An acceptor in a spherical valence band under uniaxial strain

The Luttinger parameters are γ₁ = 1 and γ₂ = γ₃ = 0.3. With spin-3/2 matrices J, in effective atomic units, H = 0.875p² − 0.3(p·J)² − J_z² − 1/r. Enclose E, the lowest level with F_z = L_z + J_z = 3/2 and odd parity, in the 3D continuum.

Bounds are rounded outwards (lower ones down, upper ones up), and each ε up to which W ≥ 0 is proved is rounded down. Gaps and percentages come from the printed numbers.

The bands' inverse masses are 0.4 and 1.6. At p = 0 the states J_z = 3/2, 1/2, −1/2, −3/2 have energies −2.25, −0.25, −0.25 and −2.25, so the lowest edge is E₀ = −2.25. The kinetic energy is ½p·Gp for a 12×12 matrix G, whose symmetric choice has eigenvalues −0.2 (×4), 1.3 (×6) and 2.5 (×2). The momenta commute, so 0.6iε_abc J_c can be added to G_ab for free, which makes them 0.4 (×10) and 4 (×2).

The kinetic energy is at least 0.2p², and the sector's lowest Coulomb level has n = 2, so E ≥ −1/(2·0.4·2²) − 2.25 ≥ −2.5625. From above, the trial function r e^(−λr) with nℓ, m, spin = 2p, 0, 3/2 has ⟨H⟩ = 0.38λ² − 0.5λ − 2.25, and λ = 0.66 gives E ≤ −2.4144.

To prove E ≥ ε, show that H − ε has no negative eigenvalue. For a share t of the kinetic energy, write H − ε = [t(p² + λ²)/2 − 1/r] + W. The bracket is diagonal in the Sturmians, which are Coulomb functions with the common exponent λ and ⟨1/r⟩ = 1. Its entries are tλn − 1, with n = radial nodes + ℓ + 1, so only the first few are negative. W is a sum of squares ‖Xψ‖². Projecting each Xψ on a few Sturmians can only lower it, and leaves a finite matrix (Bazley–Fox).

Now every square is projected on n ≤ N + 1 and ℓ ≤ max ℓ + 1. The upper bound is Rayleigh–Ritz's on n ≤ N, with its own λ, and both are checked in interval arithmetic.
N | max ℓ | functions | λ | t | lower | upper | gap/binding | seconds, given λ
2 | 1 | 2 | 1.1 | 0.39 | −2.490 | −2.416 | 0.38 | 0.04
3 | 2 | 4 | 1 | 0.39 | −2.463 | −2.418 | 0.23 | 0.05
4 | 3 | 10 | 1 | 0.39 | −2.4515 | −2.4425 | 0.046 | 0.05
6 | 5 | 26 | 1.2 | 0.27 | −2.44755 | −2.44670 | 0.0043 | 0.05
8 | 6 | 46 | 1.5 | 0.17 | −2.447212 | −2.44700 | 0.0011 | 0.06
11 | 7 | 92 | 1.5 | 0.17 | −2.447138 | −2.4471160 | 1.1e-4 | 0.1
15 | 8 | 148 | 2 | 0.098 | −2.4471259 | −2.4471206 | 2.7e-5 | 0.2
21 | 9 | 280 | 2 | 0.098 | −2.44712377 | −2.44712339 | 1.9e-6 | 0.3
29 | 11 | 496 | 2.5 | 0.063 | −2.447123513 | −2.447123488 | 1.3e-7 | 0.7
The binding energy obeys 0.197123488 ≤ E₀ − E ≤ 0.197123513, and relative gaps use its lower end. The earlier lower bound falls short of the best upper one by 59% (heaviest mass).

At N = 15 and ε = −2.4471259, W = ½p·(G − 0.098)p + diag(0.0011259, 2.0011259, 2.0011259, 0.0011259).

Keeping only the lowest angular momenta, at N = 15 and the same λ, with t searched afresh:
max ℓ | its weight in ψ at N = 29 (uncertified) | lower | upper
1 | 0.9258 | −2.511 | −2.418
3 | 0.0711 | −2.4499 | −2.4454
5 | 0.0030 | −2.447216 | −2.447054

At N = 15 and λ = 2, a small t leaves more Sturmians with tλn < 1, and a large t makes W ≥ 0 fail sooner:
t | 1/(tλ) | W ≥ 0 is proved up to ε = | lower
0.01 | 50.0 | −2.2700 | none found
0.02 | 25.0 | −2.2900 | none found
0.05 | 10.0 | −2.3500 | −2.4471266
0.098 | 5.10 | −2.4460 | −2.4471259
0.19 | 2.63 | −2.6300 | −2.631

The best Ritz function's moments (uncertified), with the first trial's in brackets, are ⟨1/r⟩ ≈ 0.417 (0.330), ⟨r⟩ ≈ 3.10 (3.79), ⟨p²⟩ ≈ 0.769 (0.436), ⟨J_z⟩ ≈ 1.49 (1.50) and ⟨J_z²⟩ ≈ 2.24 (2.25).

Other levels, bounded the same way:
sector | level | lower | upper | level − E ≥ | ≤
F_z = 3/2, even | 1 | −2.88864 | −2.88856 | −0.44152 | −0.44143
F_z = 1/2, even | 1 | −2.31856 | −2.31855 | 0.12856 | 0.12858
F_z = 1/2, odd | 1 | −2.37264 | −2.37263 | 0.07448 | 0.07450

Varying the coefficient of J_z²:
coefficient of J_z² | E₀ | binding at least | at most
0 | 0 | 0.29001 | 0.29002
−0.5 | −1.125 | 0.20704 | 0.20706
−1 | −2.25 | 0.19712 | 0.19713
−2 | −4.5 | 0.19097 | 0.19099
−4 | −9 | 0.18748 | 0.18750